24 + 24 unequal charges on the sphere S³ with the logarithmic repulsion −ln r

48 classical particles lie on the unit sphere in ℝ⁴: 24 of kind A with charge q = 1 and 24 of kind B with charge q = 3. A pair at chord distance r has the energy qq′ times −ln r. Enclose the lowest total energy E₀.

Bounds are rounded outwards (lower ones down, upper ones up). Unless stated otherwise, gaps come from the printed bounds.

With t = x·y = 1 − r²/2, two unit charges have f(t) = −½ ln(2 − 2t). The zonal polynomials of S³ are P₁ = t, P₂ = (4t² − 1)/3, P₃ = 2t³ − t, P₄ = (16t⁴ − 12t² + 1)/5, … By the addition theorem, Σ_ij z_i z_j P_k(t_ij) ≥ 0 for any weights z.

First take z = q. Then any h = Σ c_k P_k ≤ f with c₁, c₂, … ≥ 0 gives E₀ ≥ [9216c₀ − 240h(1)]/2, as Σq = 96 and Σq² = 240. That is the Delsarte–Yudin problem for M = 192/5 ≈ 38.4 equal particles. If their low multipoles vanished, a particle's partners would have Σ t^j = M⟨t^j⟩ − 1, with the uniform average ⟨t^j⟩, that is −1, 8.6, −1, 3.8, −1, 2, … The best h of degree m touches f at the nodes t of their Gauss or Radau rule, with weights w, and proves 120 Σ w f. The table uses the unrounded t and w.
m | t (w) | f(t) | lower bound
1 | −0.027 (37.4) | −0.3598 | −1615
2 | −1 (7.29), 0.209 (30.11) | −0.6931, −0.2295 | −1436
3 | −0.524 (17.99), 0.434 (19.41) | −0.5573, −0.06180 | −1347.0
4 | −1 (2.48), −0.320 (19.89), 0.521 (15.03) | −0.6931, −0.4853, 0.02188 | −1325.0
5 | −0.737 (8.24), −0.095 (17.64), 0.586 (11.52) | −0.6228, −0.3919, 0.09475 | −1314.70
6 | −1 (0.92), −0.622 (9.96), −0.014 (16.01), 0.604 (10.51) | −0.6931, −0.5883, −0.3538, 0.1161 | −1312.95

A single h touches f at the same t for all pairs, whatever their charges. Instead give pairs of the kinds a and b their own h_ab = c_ab + Σ G_k[a, b] P_k ≤ f. If the matrices G_k are positive semidefinite, each multipole term T_k = ½ Σ_ij q_i q_j G_k[a_i, a_j] P_k(t_ij) is nonnegative, and E is a constant plus Σ_pairs qq′(f − h_ab) + Σ T_k. A certificate of degree 4, checked in interval arithmetic, is
h_AA = −0.26619 + 0.6268 P₁ + 0.2914 P₂ + 0.1535 P₃ + 0.0618 P₄
h_AB = −0.26655 + 0.6179 P₁ + 0.2785 P₂ + 0.1343 P₃ + 0.0471 P₄
h_BB = −0.26785 + 0.6092 P₁ + 0.2662 P₂ + 0.1185 P₃ + 0.0362 P₄
The G_k pass an exact positivity test, with determinants 4.6×10⁻⁵, 8.4×10⁻⁶, 0.00015, 1.9×10⁻⁵. The constant is qq′c_ab for each pair, less ½q² Σ_k G_k[a, a] for each particle:
E₀ ≥ 276 × (−0.26619) + 1728 × (−0.26655) + 2484 × (−0.26785) − 12 × 1.1335 − 108 × 1.0301 = −1324.25904.

Semidefinite programs give the best certificates. The middle columns are the dual optimum's nearest shell with at least 0.05 partners, as t (partners), and are uncertified.
degree | A around A | A around B | B around B | lower bound | seconds
1 | 0.005 (23) | −0.016 (24) | −0.038 (23) | −1615 | 0.06
2 | 0.258 (19.28) | 0.225 (18.96) | 0.191 (18.68) | −1436 | 0.1
4 | 0.618 (11.83) | 0.551 (8.11) | 0.485 (10.14) | −1324.0 | 0.2
6 | 0.759 (7.4) | 0.646 (4.74) | 0.543 (8.24) | −1310.91 | 0.3
8 | 0.784 (5.7) | 0.665 (4.41) | 0.542 (8.23) | −1310.07 | 0.3
13 | 0.784 (7.62) | 0.67 (2.8) | 0.553 (8.56) | −1309.732 | 0.6
22 | 0.784 (7.5) | 0.671 (2.83) | 0.553 (8.54) | −1309.725 | 1.1

The best of 800 numerical descents has its nearest pairs in these ranges (up to four in a row).
pairs | t (partners) | energy of all such pairs
A around A | 0.86 to 0.56 (3.67), 0.5 to −0.99 (19.33) | −74.295
A around B | 0.75 to −0.98 (24) | −473.485
B around B | 0.61 to 0.44 (6.92), 0.25 to −0.96 (16.08) | −761.231
So −1309.725 ≤ E₀ ≤ −1309.011. Relative to the correlation energy (the 187.0 saved over random positions), the gap is 2.1% with a single h of degree 6, and with matrices 164% at degree 1, 68% at 2, 8.0% at 4, 1.0% at 6, 0.57% at 8, 0.39% at 13 and 0.38% at 22.

From unrounded values, the last gap comes from f − h on BB pairs (24%), f − h on AB pairs (21%), T₈ (9%), f − h on AA pairs (8%) and other terms, each no larger (38% in all). In the degree-22 certificate, the top eigenvectors of G₁, G₂, …, times the charges, weight a B 2.94, 2.77, 2.49, 2.09, 1.55, 0.9, 0.17, −0.57 times as much as an A, against the charge ratio 3.